Random springs in a harmonic fcc lattice: the zero-point energy

Atoms of mass 1 (A) and 3 (B) on an infinite fcc lattice with A atoms at the corners of cubes and B atoms on their faces move in three dimensions. A spring along the unit vector d costs ½K(d·(x_i − x_j))², with K = 1 to first neighbours (6 springs per atom). Independently, with probability 1/5, each spring has its stiffness multiplied by 4.
Bound the quantum ground-state energy per atom, e, with ħ = 1.

Bounds and ranges, including those in percent, are rounded outwards (lower ends down, upper ends up). Gaps and other percentages come from the printed bounds.

Let ξ = 1 or 4 be the factor on a spring's stiffness, so that ξ_k = ⟨ξᵏ⟩ = 1.6, 4, 13.6, 52. With D the force-constant matrix in mass-weighted coordinates, e = ½ tr √D per atom. This is 1.9782 to 1.9790 if every ξ = 1, and 3.9565 to 3.9579 if every ξ = 4. It is jointly concave in the ξ's and, as a trace norm, jointly convex in their square roots. By Jensen's inequality, the uniform crystal with ξ = 1.6 gives e ≤ 2.504, and that with ξ = 1.44 = ⟨√ξ⟩² gives e ≥ 2.373. The latter is also the energy of two pure domains, up to rounding.

At most μ₀ = 3 modes per atom can have ω > 0. The moments μ_k = tr Dᵏ per atom are sums over closed walks on the springs. Staying on one has the weight K(1/m_i + 1/m_j), and stepping to another at the same atom ±K/m times the cosine of their angle. Using one spring j times brings a factor ξ_j:
μ₁ = 6ξ₁ = 9.6
μ₂ = (20/3)ξ₂ + 12ξ₁² = 4304/75
μ₃ = 8ξ₃ + 44ξ₁ξ₂ + (185/9)ξ₁³ = 106784/225
μ₄ = (272/27)ξ₄ + (224/3)ξ₁ξ₃ + (1118/27)ξ₂² + (4468/27)ξ₁²ξ₂ + (451/27)ξ₁⁴ = 4615.1168

Now 2e sums ω over the modes, and μ_k sums ω²ᵏ. By Hölder's inequality, e ≤ ½√(μ₀μ₁) ≤ 2.684 and e ≥ ½√(μ₁³/μ₂) ≥ 1.963. Polynomials that are nonnegative for ω ≥ 0 and have no odd power beyond ω, summed over the modes, do better:
(ω − 1.5)²(ω − 3)²(ω² + 9ω + 24.75) = ω⁶ − 27ω⁴ + 379.6875ω² − 820.125ω + 501.1875 ≥ 0, so 1640.25e ≤ 501.1875μ₀ + 379.6875μ₁ − 27μ₂ + μ₃, or e ≤ 2.484.
ω(ω − 2)²(ω − 3)²(31ω³ + 310ω² + 1111ω + 1500) = 31ω⁸ − 842ω⁶ + 8623ω⁴ − 50004ω² + 54000ω ≥ 0, so 108000e ≥ 50004μ₁ − 8623μ₂ + 842μ₃ − 31μ₄, or e ≥ 2.238.

Such polynomials with n double roots need the moments up to μ_2n, and the best roots are Gauss nodes. The moments are exact, from an expansion in the fluctuations of ξ with the listed number of terms.
n | μ_2n/μ_(2n−1) | terms | e ≥ | e ≤ | gap/upper bound | seconds from n − 1 to n
2 | 9.72 | 14268 | 2.265 | 2.478 | 8.6% | 0.02
3 | 11.3 | 308964 | 2.360 | 2.447 | 3.6% | 0.5
The moments haven't caught up with the lower bound from uniform crystals, and 2.373 ≤ e ≤ 2.447.

The random mixture lies at most 3.1% above two pure domains. At other probabilities, with n = 3 or the domains for the lower bound:
probability | μ₁ | μ₂ | e ≥ | e ≤ | excess over domains
0.1 | 7.8 | 2771/75 | 2.176 (domains) | 2.221 | at most 2.1%
0.25 | 10.5 | 821/12 | 2.472 (domains) | 2.556 | at most 3.4%
0.5 | 15 | 395/3 | 2.990 | 3.072 | 0.7% to 3.6%
0.75 | 19.5 | 2501/12 | 3.478 | 3.540 | 0.4% to 2.3%
0.9 | 22.2 | 19571/75 | 3.758 (domains) | 3.800 | at most 1.1%